Handy–Bessis bounds for the potential 0.5/r inside a hard wall at r = 2 (five dimensions, ℓ = 2)

A particle in five dimensions has H = ½p² + V(r) inside a hard wall at r = 2, with V = 0.5/r and ħ = m = 1. Its angular momentum is ℓ = 2. Bound the lowest level of this sector, E₀.

Bounds, including derived ones, are rounded outwards (lower ones down, upper ones up). Widths and widening factors come from the printed numbers.

The reduced radial function u obeys −0.5u″ + Uu = Eu, with U = 6r⁻² + 0.5r⁻¹, and vanishes at the origin like r⁴. The lowest state has no node, so μₜ = ∫rᵗ Gu dr, with G = r⁴, are the moments of a positive measure. For a test function Gh, (H − E)Gh = GR with
  R = −0.5h″ − 4r⁻¹h′ + (0.5r⁻¹ − E)h.
At E = E₀, ∫GRu dr = −σh(2), where σ = 0.5r⁴ |u′| at r = 2. Taking h = rᵗ gives
  −Eμₜ + 0.5μₜ₋₁ − 0.5t(t + 7)μₜ₋₂ + σ·2ᵗ = 0
With μ₀ = 1, in terms of E and μ₁,
  σ = −0.05 + 0.8E + 0.1Eμ₁
  μ₋₁ = 0.1 + 0.4E − 0.2Eμ₁

Their Hankel matrix must be positive, also when weighted by 2r⁻¹ − 1. Where that fails, some h has R > 0 and is not negative at a wall, which the integral above forbids at E₀. At E = 6.4,
  h = −r⁴ + 6.5r³ − 12r² + 0.47r + 11.062
  h′ = −4r³ + 19.5r² − 24r + 0.47
  h″ = −12r² + 39r − 24
  R = 6.4r⁴ − 42.1r³ + 102.05r² − 106.508r + 37.4382 + 3.651r⁻¹
R is positive for 0 < r < 2, with minimum 0.016 at r ≈ 1.38. As h > 0 too, the local energy E + R/h exceeds E, and E₀ > 6.4 (Barta).
At E = 6.52,
  h = r⁴ − 6.68r³ + 13.9r² − 6.36r − 5.4395
  h′ = 4r³ − 20.04r² + 27.8r − 6.36
  h″ = 12r² − 40.08r + 27.8
  R = −6.52r⁴ + 44.0536r³ − 115.968r² + 148.6172r − 92.81446 + 22.72025r⁻¹
R is positive for 0 < r < 2, with minimum 0.0031 at r ≈ 1.52. Here h(2) = 0.0005, and h changes sign just inside the wall. Kept only where h < 0, so that hR < 0, the test function is a trial state of energy below E, so E₀ < 6.52.
The table has the best bounds found as more moments are used, each with an exactly checked h. Diagonalization guides the search for E. The interval's width is relative to the first excitation energy in this sector, E₁ − E₀ ≈ 7.55.

moments up to | matrix size | E₀ | width | seconds
r² | 2 | ≥ 6.15 | — | 0.04
r⁴ | 3 | [6.43, 6.508] | 0.010 | 0.04
r⁶ | 4 | [6.4810, 6.4829] | 2.5×10⁻⁴ | 0.05
r⁸ | 5 | [6.481991, 6.482029] | 5.0×10⁻⁶ | 0.06
r¹⁰ | 6 | [6.48200563, 6.48200627] | 8.5×10⁻⁸ | 0.07

With moments up to r⁴: leaving out the matrix weighted by 2r⁻¹ − 1 widens the interval to [6.43, 7.8], by a factor of 18.

E₀ is concave in the coefficient of r⁻¹ in V, with slope ⟨r⁻¹⟩. The same method gives E₀ ≥ 6.330978 at 0.3 and E₀ ≥ 6.6327519 at 0.7. The chords to E₀ ≤ 6.48200627 at 0.5 put ⟨r⁻¹⟩ in [0.7537, 0.7552], and diagonalization gives 0.7544.

Let E* be the lowest level for ℓ = 3. With test functions r⁵ h, and now μₜ = ∫rᵗ r⁵ u dr and σ = 0.5r⁵ |u′| at r = 2,
  R = −0.5h″ − 5r⁻¹h′ + (0.5r⁻¹ − E)h
  −Eμₜ + 0.5μₜ₋₁ − 0.5t(t + 9)μₜ₋₂ + σ·2ᵗ = 0
  σ = (−1 + 20E + 2Eμ₁)/24
  μ₋₁ = (1 + 4E − 2Eμ₁)/12
At E = 8.67,
  h = −r⁴ + 6r³ − 10r² − 0.87r + 9.7402
  h′ = −4r³ + 18r² − 20r − 0.87
  h″ = −12r² + 36r − 20
  R = 8.67r⁴ − 52.52r³ + 115.7r² − 105.4571r + 25.117466 + 9.2201r⁻¹
R is positive for 0 < r < 2, with minimum 0.0025 at r ≈ 1.81. Also h > 0, so E* > 8.67.
At E = 8.87,
  h = r⁴ − 6.3r³ + 12.1r² − 4.14r − 5.719
  h′ = 4r³ − 18.9r² + 24.2r − 4.14
  h″ = 12r² − 37.8r + 24.2
  R = −8.87r⁴ + 56.381r³ − 136.477r² + 156.1718r − 84.44247 + 17.8405r⁻¹
R is positive for 0 < r < 2, with minimum 0.0052 at r ≈ 1.57. Here h(2) = 0.001, and h changes sign just inside the wall, so E* < 8.87.
Moments up to r¹⁰ put E* in [8.7290053, 8.7290085], and E* − E₀ in [2.24699903, 2.24700287].